Temple and Schur bounds for Fe₄ as a triangle with a dangling site

All 4 sites are Fe³⁺ (s = 5/2). H = Σ J Sᵢ·Sⱼ over 4 bonds (model values, cm⁻¹):
J = 45 on 2–3
J = 40 on 1–3
J = 11 on 3–4
J = 8 on 1–2
Bound E(S), the lowest energy of total spin S, and find the ground state's spin.

Bounds are rounded outwards (lower ones down, upper ones up), and the squared elements w and the terms of Schur's sum are rounded up. Errors and differences come from the printed numbers.

With S(…) summing spins, H is H₀ = 8 S₁·S₂ + 40 S(1,2)·S₃ plus V = 5 S₂·S₃ + 11 S₃·S₄. If S(1,2) and S(1,2,3) have spins a and b, H₀ has Kambe's levels ε = −16 a(a+1) + 20 b(b+1) − 245. Piece by piece,
  5 S₃·S(2,4) ≥ −5×(5/2)×(5 + 1) = −75
  6 S₃·S₄ ≥ −6×(5/2)×(5/2 + 1) = −52.5
Pairs in several pieces get their full J: 6 + 5 = 11 on 3–4. So V ≥ −75 − 52.5 = −127.5.

By Weyl, a sector's nth level is at least its nth ε − 127.5; ρ is this bound for n = 2. Its first Kambe state has ⟨H⟩ = η ≥ E, where each bond of V adds J × projection factors × the dot product of the groups it joins. V's squared elements w to other states follow from 6j symbols, and only nonzero ones are listed. Temple gives E ≥ η − Σw/(ρ − η) if η < ρ. The Schur complement gives E ≥ L if L < ρ and Σ w/(ε − 127.5 − L) ≤ η − L.

S = 5, 21 multiplets: (a, b) = (5, 5/2) at ε = −550, (5, 7/2) at −410, (4, 5/2) at −390, (3, 5/2) at −262, …
  η = −550 + 5×(1/2)×(−15) + 11×(−5/7)×(25/4) = −17825/28, between −636.608 and −636.607, and ρ = −537.5.
  To (5, 7/2) at −410: w = 11²×675/49 < 1667
  To (4, 5/2) at −390: w = 5²×275/144 < 47.75
  Temple: E ≥ −636.608 − 1714.75/99.107 ≥ −653.92.
  Schur: L = −651.58 works, as 1667/114.08 + 47.75/134.08 ≤ 14.613 + 0.357 = 14.97 ≤ 14.972.

S = 4, 24 multiplets: (a, b) = (5, 5/2) at ε = −550, (4, 3/2) at −490, (5, 7/2) at −410, (4, 5/2) at −390, …
  η = −550 + 5×(1/2)×(−15) + 11×(−5/7)×(5/4) = −16725/28, between −597.3215 and −597.3214, and ρ = −617.5.
  To (5, 7/2) at −410: w = 11²×825/49 < 2037.3
  To (4, 5/2) at −390: w = 5²×275/144 < 47.744
  Temple fails, as η ≥ ρ.
  Schur: L = −621.92 works, as 2037.3/84.42 + 47.744/104.42 ≤ 24.133 + 0.4573 = 24.5903 ≤ 24.5985.

S = 3, 24 multiplets: (a, b) = (5, 5/2) at ε = −550, (4, 3/2) at −490, (3, 1/2) at −422, (5, 7/2) at −410, …
  η = −550 + 5×(1/2)×(−15) + 11×(−5/7)×(−11/4) = −15845/28, between −565.893 and −565.892, and ρ = −617.5.
  To (5, 7/2) at −410: w = 11²×675/49 < 1667
  To (4, 5/2) at −390: w = 5²×275/144 < 47.75
  Temple fails, as η ≥ ρ.
  Schur: L = −617.51 works, as 1667/80.01 + 47.75/100.01 ≤ 20.835 + 0.478 = 21.313 ≤ 51.617. Only L < ρ stops L from rising, although V doesn't couple the first state to the second.

S = 2, 21 multiplets: (a, b) = (5, 5/2) at ε = −550, (4, 3/2) at −490, (3, 1/2) at −422, (5, 7/2) at −410, …
  η = −550 + 5×(1/2)×(−15) + 11×(−5/7)×(−23/4) = −15185/28, between −542.322 and −542.321, and ρ = −617.5.
  To (5, 7/2) at −410: w = 11²×405/49 < 1001
  To (4, 5/2) at −390: w = 5²×275/144 < 47.75
  Temple fails, as η ≥ ρ.
  Schur: L = −617.51 works, as 1001/80.01 + 47.75/100.01 ≤ 12.511 + 0.478 = 12.989 ≤ 75.188. Only L < ρ stops L from rising, although V doesn't couple the first state to the second.

Diagonalization certifies −645.4026 ≤ E(5) ≤ −645.4025. Errors from that upper end, relative to η − E ≈ −636.607 + 645.4025 = 8.7955, with Schur and Ritz keeping the lowest Kambe states exactly:
  Weyl: ≥ −677.5 (365%)
  Temple: ≥ −653.92 (96.8%)
  1 state: ≥ −651.58 (70%), ≤ −636.607 (100%)
  2 states: ≥ −645.64 (2.7%), ≤ −644.90 (5.7%)
  3 states: ≥ −645.52 (1.3%), ≤ −645.11 (3.3%)
  5 states: ≥ −645.500 (1.1%), ≤ −645.14 (3.0%)
  9 states: ≥ −645.4033 (<0.01%), ≤ −645.3992 (0.038%)
Second-order perturbation theory, −636.607 − 1667/140 − 47.75/160 ≈ −648.81, is too low by 39% of η − E.

For other spins Weyl gives E(0) ≥ −677.5 from (5, 5/2), E(1) ≥ −677.5 from (5, 5/2), E(6) ≥ −537.5 from (5, 7/2), and no less for the rest. Schur improves that to E(0) ≥ −525.07 and E(1) ≥ −617.51. So S = 5 is lowest, by between −621.92 + 645.4025 = 23.4825 and −597.3214 + 645.4026 = 48.0812 cm⁻¹.